A lower bound worked in full for 1,2-dioxetanone (C₂H₂O₃) with C1–C2 at 2 Å, (4e, 4o)

The model geometry is Cs, with these bond lengths in Å: C1–O1 1.18; C1–C2 1.51; C1–O3 1.37; C2–O2 1.44; O2–O3 1.42; C2–H1, C2–H2 1.09. Angles: O2–C2–C1 86°, O1–C1–C2 140°, H1–C2–C1 116°. Dihedrals: H1–C2–C1–O3 113°, O2–C2–C1–O3 0°, O1–C1–C2–O2 180°. From there C1–C2 is set to 2 Å, with the other exactly given coordinates fixed. H is the Coulomb Hamiltonian of 4 electrons in the 4 natural orbitals of a ¹A′ CASSCF/6-31G solution, with 17 inner orbitals (14 a′, 3 a″) kept full.

Orbitals (Cs labels; main atomic weights):
1 (a″): π(C1–O1); O1 2p 69%, C1 2p 28%
2 (a′): σ(C1–C2); C2 2p 47%, C1 2p 26%
3 (a′): σ*(C1–C2); C2 2p 35%, C1 2p 29%, C1 2s 17%
4 (a″): π*(C1–O1, C1–O3); C1 2p 59%, O1 2p 29%

With E_pq = Σ_σ a†_pσ a_qσ, and leaving out the constant energy of the nuclei and inner orbitals, H = Σ h_pq E_pq + ½ Σ (pq|rs)(E_pq E_rs − δ_qr E_ps). The integrals below, rounded to whole millihartrees (mEh), define this finite model, whose lower bounds say nothing about the continuum. Those not related to them by permutation symmetry are zero.
h₁₁ = −1793, h₂₂ = −1579, h₃₃ = −1329, h₄₄ = −1375, h₁₄ = 53, h₂₃ = 165
(11|11) = 598, (22|22) = 510, (33|33) = 530, (44|44) = 580, (11|22) = 301, (11|33) = 342, (11|44) = 560, (22|33) = 504, (22|44) = 350, (33|44) = 392
(12|12) = 7, (13|13) = 10, (14|14) = 181, (23|23) = 159, (24|24) = 16, (34|34) = 22
(11|14) = −133, (11|23) = −101, (12|13) = −8, (12|24) = 9, (12|34) = −9, (13|24) = −9, (13|34) = 11, (14|22) = 52, (14|23) = −11, (14|33) = 48, (14|44) = −64, (22|23) = 24, (23|33) = 5, (23|44) = −117, (24|34) = −18

Enclose its lowest singlet energy E by a trial state and a certificate short enough to check.

Energy bounds are rounded outwards (lower ones down, upper ones up), and floors on eigenvalues and the certificate's constant are rounded down. Gaps come from the printed energies.

The determinant Φ with occupations |2200⟩ has E₀ = 2h₁₁ + 2h₂₂ + (11|11) + (22|22) + 4(11|22) − 2(12|12) = −4446. These orthogonal functions have its spin:
E₃₂²Φ/2, with coupling to Φ (23|23) = 159, lies −2h₂₂ + 2h₃₃ − (22|22) + (33|33) − 4(11|22) + 4(11|33) + 2(12|12) − 2(13|13) = 678 above it
E₄₁²Φ/2, with coupling to Φ (14|14) = 181, lies −2h₁₁ + 2h₄₄ − (11|11) + (44|44) − 4(11|22) + 4(22|44) + 2(12|12) − 2(24|24) = 996 above it
E₃₁²E₄₂²Φ/4, with coupling to Φ 0
On Φ and these, H − E₀ has the lower triangle [0; 159, 678; 181, 0, 996; 0, 181, 159, 1672]. The coefficients 1, −0.22, −0.18, 0.04 give E ≤ −4446 − 72.8344/1.0824 ≤ −4513.28. Full CI, which is numerically exact, gives E ≤ −4514.290, so the correlation energy E₀ − E is 68.290 mEh.

On 4 electrons, H is a sum over pairs of K = (h + h′)/3 + v, where h and h′ act on the pair's two electrons and v is their repulsion. A singlet has on average 3 singlet and 3 triplet pairs. Each costs at least K's lowest eigenvalue for its spin (the D condition). The normalized pair 11 has 2×(−1793)/3 + 598 = −597.3, and 12 has (−1793 − 1579)/3 + 301 ± 7. Here are K's blocks, as rounded lower triangles, each with a floor on its eigenvalues that was proved by exact elimination.
Singlet 11, 14, 22, 23, 33, 44: [−597.3; −163.1, −315.0; 7.0, 12.7, −542.7; −11.3, −18.0, 111.7, −306.3; 10.0, 15.6, 159.0, 84.9, −356.0; 181.0, −65.5, 16.0, −25.5, 22.0, −336.7] ≥ −726.0
Singlet 12, 13, 24, 34: [−816.0; −54.0, −688.7; 78.7, −20.0, −618.7; −20.0, 76.7, −80.0, −487.3] ≥ −857.6
Triplet 12, 13, 24, 34: [−830.0; −38.0, −708.7; −60.7, 2.0, −650.7; 2.0, −54.7, −44.0, −531.3] ≥ −859.0
Triplet 14: −677.0
Triplet 23: at least −624.4
So E ≥ −3×857.6 − 3×859.0 = −5149.8, a gap of 931% of the correlation energy.

Holes give the Q condition. The full shell has the Fock elements F₁₁ = −1793 + 598 + 2×301 − 7 + 2×342 − 10 + 2×560 − 181 = 1013, F₂₂ = −1579 + 510 + 2×301 − 7 + 2×504 − 159 + 2×350 − 16 = 1059, F₃₃ = −1329 + 530 + 2×342 − 10 + 2×504 − 159 + 2×392 − 22 = 1486, F₄₄ = −1375 + 580 + 2×560 − 181 + 2×350 − 16 + 2×392 − 22 = 1590, F₁₄ = 36 and F₂₃ = −216, and the energy tr(h + F) = −928. Its 4 holes have −F for h and the same repulsion, and form 3 singlet and 3 triplet pairs.
Singlet 11, 14, 22, 23, 33, 44: [−77.3; −205.1, −126.7; 7.0, 12.7, −196.0; −11.3, −18.0, 135.8, −185.3; 10.0, 15.6, 159.0, 108.9, −460.7; 181.0, −107.5, 16.0, −25.5, 22.0, −480.0] ≥ −565.3
Singlet 12, 13, 24, 34: [−382.7; −37.0, −481.0; 49.0, −20.0, −517.0; −20.0, 47.0, −63.0, −611.3] ≥ −650.1
Triplet 12, 13, 24, 34: [−396.7; −21.0, −501.0; −31.0, 2.0, −549.0; 2.0, −25.0, −27.0, −655.3] ≥ −665.6
Triplet 14: at least −488.7
Triplet 23: at least −503.4
So E ≥ −928 − 3×650.1 − 3×665.6 = −4875.1, a gap of 528%.

Subtracting squares first does better. Let γ_pq = ⟨E_pq⟩ and Γ_pq,rs = Σ_στ ⟨a†_pσ a†_qτ a_sτ a_rσ⟩ = Γ_qp,sr = Γ_rs,pq in a real state, so that ⟨H⟩ = Σ h_pq γ_pq + ½ Σ (pr|qs) Γ_pq,rs. ‖B‖² is ⟨B†B⟩ summed over any spin components, P†_pq = a†_p↑a†_q↓ + a†_q↑a†_p↓ (one term if p = q), and σ_pq = a†_p σ a_q with Pauli's matrices.
s₁ = ‖P†₁₁ − 0.89P†₁₄ + 0.18P†₄₄‖² = 2.6166 − 1.7921γ₁₁ − 0.8245γ₄₄ + 2.1004γ₁₄ + 0.5Γ₁₁,₁₁ + 0.7921Γ₁₄,₁₄ + 0.7921Γ₁₄,₄₁ + 0.0162Γ₄₄,₄₄ − 1.78Γ₁₁,₁₄ + 0.18Γ₁₁,₄₄ − 0.3204Γ₁₄,₄₄
s₂ = ‖P†₂₂ + 0.64P†₂₃ + 0.22P†₃₃‖² = 1.8676 − 1.4096γ₂₂ − 0.458γ₃₃ − 1.5616γ₂₃ + 0.5Γ₂₂,₂₂ + 0.4096Γ₂₃,₂₃ + 0.4096Γ₂₃,₃₂ + 0.0242Γ₃₃,₃₃ + 1.28Γ₂₂,₂₃ + 0.22Γ₂₂,₃₃ + 0.2816Γ₂₃,₃₃
s₃ = ‖P†₂₂ + 0.22P†₃₃ + 0.05P†₄₄ + 0.02P†₁₁‖² = 1.0513 − 0.0004γ₁₁ − γ₂₂ − 0.0484γ₃₃ − 0.0025γ₄₄ + 0.0002Γ₁₁,₁₁ + 0.5Γ₂₂,₂₂ + 0.0242Γ₃₃,₃₃ + 0.00125Γ₄₄,₄₄ + 0.02Γ₁₁,₂₂ + 0.0044Γ₁₁,₃₃ + 0.001Γ₁₁,₄₄ + 0.22Γ₂₂,₃₃ + 0.05Γ₂₂,₄₄ + 0.011Γ₃₃,₄₄
s₄ = ‖σ₁₄ − 0.18σ₄₁ + 0.03σ₃₂‖² = 0.0972γ₁₁ + 0.0027γ₂₂ + 3γ₄₄ − 2.0648Γ₁₄,₁₄ − 1.0324Γ₁₄,₄₁ − 0.0018Γ₂₃,₂₃ − 0.0009Γ₂₃,₃₂ + 1.08Γ₁₁,₄₄ − 0.12Γ₁₂,₃₄ − 0.06Γ₁₂,₄₃ + 0.0216Γ₁₃,₂₄ + 0.0108Γ₁₃,₄₂
s₅ = ‖σ₂₂ − 0.16σ₁₄‖² = 3γ₂₂ + 0.0768γ₄₄ − 0.0512Γ₁₄,₁₄ − 0.0256Γ₁₄,₄₁ − 3Γ₂₂,₂₂ + 0.64Γ₁₂,₂₄ + 0.32Γ₁₂,₄₂
s₆ = ‖E₁₃ + 0.96E₄₃ − 0.87E₁₂‖² = 0.7569γ₂₂ + 1.9216γ₃₃ − 1.74γ₂₃ + 0.7569Γ₁₂,₂₁ + Γ₁₃,₃₁ + 0.9216Γ₃₄,₄₃ − 1.74Γ₁₂,₃₁ − 1.6704Γ₁₃,₂₄ + 1.92Γ₁₃,₃₄
s₇ = ‖E₁₄ − 0.5E₂₃ + 0.21E₄₁ − 0.17E₃₂‖² = 0.0441γ₁₁ + 0.0289γ₂₂ + 0.25γ₃₃ + γ₄₄ + 1.0441Γ₁₄,₄₁ + 0.2789Γ₂₃,₃₂ + 0.42Γ₁₁,₄₄ − 0.55Γ₁₂,₄₃ − 1.0714Γ₁₃,₄₂ + 0.17Γ₂₂,₃₃
s₈ = ‖E₂₃ + 0.53E₁₄ + 0.19E₃₂ + 0.04E₄₁‖² = 0.0016γ₁₁ + 0.0361γ₂₂ + γ₃₃ + 0.2809γ₄₄ + 0.2825Γ₁₄,₄₁ + 1.0361Γ₂₃,₃₂ + 0.0424Γ₁₁,₄₄ + 0.2814Γ₁₂,₄₃ + 1.0752Γ₁₃,₄₂ + 0.38Γ₂₂,₃₃

In ⟨H⟩ − 182.3s₁ − 166.1s₂ − 268s₃ − 105.9s₄ − 21.6s₅ − 9s₆ − 24s₇ − 6s₈, these coefficients change:
constant: −2.6166×182.3 − 1.8676×166.1 − 1.0513×268 ≥ −1068.97
γ₁₁: −1793 + 1.7921×182.3 + 0.0004×268 − 0.0972×105.9 − 0.0441×24 − 0.0016×6 ≈ −1477.55
γ₂₂: −1579 + 1.4096×166.1 + 268 − 0.0027×105.9 − 3×21.6 − 0.7569×9 − 0.0289×24 − 0.0361×6 ≈ −1149.67
γ₃₃: −1329 + 0.458×166.1 + 0.0484×268 − 1.9216×9 − 0.25×24 − 6 ≈ −1269.25
γ₄₄: −1375 + 0.8245×182.3 + 0.0025×268 − 3×105.9 − 0.0768×21.6 − 24 − 0.2809×6 ≈ −1569.07
γ₁₄: 106 − 2.1004×182.3 ≈ −276.9
γ₂₃: 330 + 1.5616×166.1 + 1.74×9 ≈ 605.04
Γ₁₁,₁₁: 299 − 0.5×182.3 − 0.0002×268 ≈ 207.8
Γ₁₂,₂₁: 7 − 0.7569×9 ≈ 0.19
Γ₁₃,₃₁: 10 − 9 = 1
Γ₁₄,₁₄: 560 − 0.7921×182.3 + 2.0648×105.9 + 0.0512×21.6 ≈ 635.37
Γ₁₄,₄₁: 181 − 0.7921×182.3 + 1.0324×105.9 + 0.0256×21.6 − 1.0441×24 − 0.2825×6 ≈ 119.73
Γ₂₂,₂₂: 255 − 0.5×166.1 − 0.5×268 + 3×21.6 = 102.75
Γ₂₃,₂₃: 504 − 0.4096×166.1 + 0.0018×105.9 ≈ 436.16
Γ₂₃,₃₂: 159 − 0.4096×166.1 + 0.0009×105.9 − 0.2789×24 − 1.0361×6 ≈ 78.15
Γ₃₃,₃₃: 265 − 0.0242×166.1 − 0.0242×268 ≈ 254.49
Γ₃₄,₄₃: 22 − 0.9216×9 ≈ 13.71
Γ₄₄,₄₄: 290 − 0.0162×182.3 − 0.00125×268 ≈ 286.71
Γ₁₁,₁₄: −266 + 1.78×182.3 ≈ 58.49
Γ₁₁,₂₂: 7 − 0.02×268 = 1.64
Γ₁₁,₃₃: 10 − 0.0044×268 ≈ 8.82
Γ₁₁,₄₄: 181 − 0.18×182.3 − 0.001×268 − 1.08×105.9 − 0.42×24 − 0.0424×6 ≈ 23.21
Γ₁₂,₂₄: 18 − 0.64×21.6 ≈ 4.18
Γ₁₂,₃₁: −16 + 1.74×9 = −0.34
Γ₁₂,₃₄: −18 + 0.12×105.9 ≈ −5.29
Γ₁₂,₄₂: 104 − 0.32×21.6 ≈ 97.09
Γ₁₂,₄₃: −22 + 0.06×105.9 + 0.55×24 − 0.2814×6 ≈ −4.13
Γ₁₃,₂₄: −18 − 0.0216×105.9 + 1.6704×9 ≈ −5.25
Γ₁₃,₃₄: 22 − 1.92×9 = 4.72
Γ₁₃,₄₂: −22 − 0.0108×105.9 + 1.0714×24 − 1.0752×6 ≈ −3.88
Γ₁₄,₄₄: −128 + 0.3204×182.3 ≈ −69.59
Γ₂₂,₂₃: 48 − 1.28×166.1 ≈ −164.61
Γ₂₂,₃₃: 159 − 0.22×166.1 − 0.22×268 − 0.17×24 − 0.38×6 ≈ 57.14
Γ₂₂,₄₄: 16 − 0.05×268 = 2.6
Γ₂₃,₃₃: 10 − 0.2816×166.1 ≈ −36.77
Γ₃₃,₄₄: 22 − 0.011×268 ≈ 19.05
Sharing each, unrounded, among its equal moments gives new integrals, and a new K.
Singlet 11, 14, 22, 23, 33, 44: [−569.44; −23.91, −260.44; 1.64, 12.73, −560.95; −11.31, −18.00, 26.21, −292.00; 8.82, 15.56, 57.14, 116.61, −337.18; 23.21, −114.47, 2.60, −25.46, 19.05, −472.62] ≥ −575.13
Singlet 12, 13, 24, 34: [−574.55; −0.33, −572.60; 4.48, −4.57, −540.25; −4.71, 4.21, −34.16, −540.40] ≥ −575.23
Triplet 12, 13, 24, 34: [−574.93; 0.01, −574.60; −0.31, −0.69, −572.25; −0.58, 0.51, 1.84, −567.81] ≥ −574.99
Triplet 14: at least −499.91
Triplet 23: at least −448.31
So E ≥ −1068.97 − 3×575.23 − 3×574.99 = −4519.63, a gap of 7.8%, and with the short trial state −4519.63 ≤ E ≤ −4513.28.

What each square buys, with the weights optimized afresh each time:
square | E ≥ with those up to it | E ≥ with all but it
s₁ | −4830 | −4753
s₂ | −4597.7 | −4713.8
s₃ | −4572.6 | −4580.1
s₄ | −4563.4 | −4553.3
s₅ | −4535.2 | −4551.8
s₆ | −4527.9 | −4532.7
s₇ | −4519.7 | −4527.9
s₈ | −4519.4 | −4519.7

A semidefinite program over all squares of aa, a†a† and a†a (DQG) certifies −4515.586 (a gap of 1.9%, in 0.03 s). Adding T1 and T2′, the sums of two squares of cubic operators whose three-electron terms cancel, gives −4514.293 (a gap of 0.0044%, in 0.07 s).